The mixture A₃BC in a three-dimensional trap, with Gaussian forces

Three bosons A of mass 1, one particle B of mass 1 and one particle C of mass 2 move in ℝ³, each with p²/2m + ½mx² (ħ = ω = 1). A pair at distance r has V = exp(−r²/4) for AA, V = −3 exp(−r²/4) for AB, V = −exp(−r²/4) for AC and V = exp(−r²/4) for BC. E is the ground-state energy.

Bounds, including those on the pairs' levels, are rounded outwards (lower ones down, upper ones up). The gap and percentages come from the printed numbers.

The total mass is 3 + 1 + 2 = 6. Post's identity makes H − 3/2 a sum of pair terms ½wp² + ½kr² + V, with k = mm′/6 and w = (m + m′)²/(6mm′). Bazley's projection certifies their levels.
pair | number | k | w | √(wk) | first order | level ≥
AA | 3 | 1/6 | 2/3 | 0.3333 | 0.5000 + 0.5443 | 0.9536
AB | 3 | 1/6 | 2/3 | 0.3333 | 0.5000 − 1.6330 | −1.5605
AC | 3 | 1/3 | 3/4 | 0.5000 | 0.7500 − 0.6202 | 0.0908
BC | 1 | 1/3 | 3/4 | 0.5000 | 0.7500 + 0.6202 | 1.3183
So E ≥ 1.5 + 3 × 0.9536 − 3 × 1.5605 + 3 × 0.0908 + 1.3183 = 1.2700.

The internal kinetic energy of A₃ can be reshared, since any normalized mix of pᵢ − P/N, pⱼ − P′/N′ and two species' relative momentum is conjugate to r, with P and P′ their total momenta. A share s from N bosons of total mass M gives like pairs w = 4s/M, and n unlike pairs √w = Σ√(s(N − 1)²/Mn) + √((M + M′)²/6MM′n). A gives 0.062 (was 1/2) to AA, 0.584 (was 1/6) to AB and 0.354 (was 1/3) to AC (0.34 s to optimize).
pair | w, rounded down | √(wk) | first order | level ≥
AA | 0.062 × 4/3 ≥ 0.082666 | 0.1174 | 0.1761 + 0.7841 | 0.7828
AB | [√(0.584 × 4/9) + √(8/27)]² ≥ 1.1104 | 0.4302 | 0.6453 − 1.4215 | −1.1952
AC | [√(0.354 × 4/9) + √(25/108)]² ≥ 0.77049 | 0.5068 | 0.7602 − 0.6168 | 0.1044
BC | 3/4 ≥ 0.75000 | 0.5000 | 0.7500 + 0.6202 | 1.3183
Now E ≥ 1.5 + 3 × 0.7828 − 3 × 1.1952 + 3 × 0.1044 + 1.3183 = 1.8943.

From above take exp(−½Σar²), with a = 0.11 for AA, 0.42 for AB, 0.43 for AC and 0.26 for BC. A pair has ⟨r²⟩ = (3/2)R and ⟨exp(−r²/4)⟩ = (1 + R/4)^(−3/2), where R is its resistance in a network of conductances a. Modes within A have stiffness 3 × 0.11 + 1 × 0.42 + 1 × 0.43 = 1.18. Energies are rounded up.
pair | R | (3/4)a(1/m + 1/m′) | (3/4)kR | ⟨V⟩ | all such pairs
AA | 2/1.18 ≈ 1.695 | 0.1650 | 0.2119 | 0.5887 | 2.8968
AB | (2/3)/1.18 + 1/1.4764 ≈ 1.2423 | 0.6300 | 0.1553 | −1.9995 | −3.6426
AC | (2/3)/1.18 + 1/1.506 ≈ 1.229 | 0.4838 | 0.3073 | −0.6690 | 0.3663
BC | 1/0.8974 ≈ 1.1143 | 0.2925 | 0.2786 | 0.6917 | 1.2628
With the centre of mass, E ≤ 2.3833.

So 1.8943 ≤ E ≤ 2.3833. The gap 0.4890 is 4.7% of the trial state's Σ|⟨V⟩| = 10.5, and resharing closed 56% of Post's. Gaussians of the unrounded widths overshoot the reshared levels by totals of 0.1631 for AA, 0.0641 for AB, 0.0121 for AC and 0.1568 for BC, leaving 0.0929 for the trial state's extra kinetic energy and rounding. Attraction wins, as E is below the free 7.5. Without the trap this state has internal energy −1.418 or less, so some of the atoms bind by themselves.

Changing only AB gives:
V for AB | A's share to AB | Post | reshared | upper
3 exp(−r²/4) | 0.09 | 10.153 | 10.367 | 11.396
−1.5 exp(−r²/4) | 0.43 | 4.594 | 4.948 | 5.258
−6 exp(−r²/4) | 0.741 | −5.962 | −4.761 | −3.957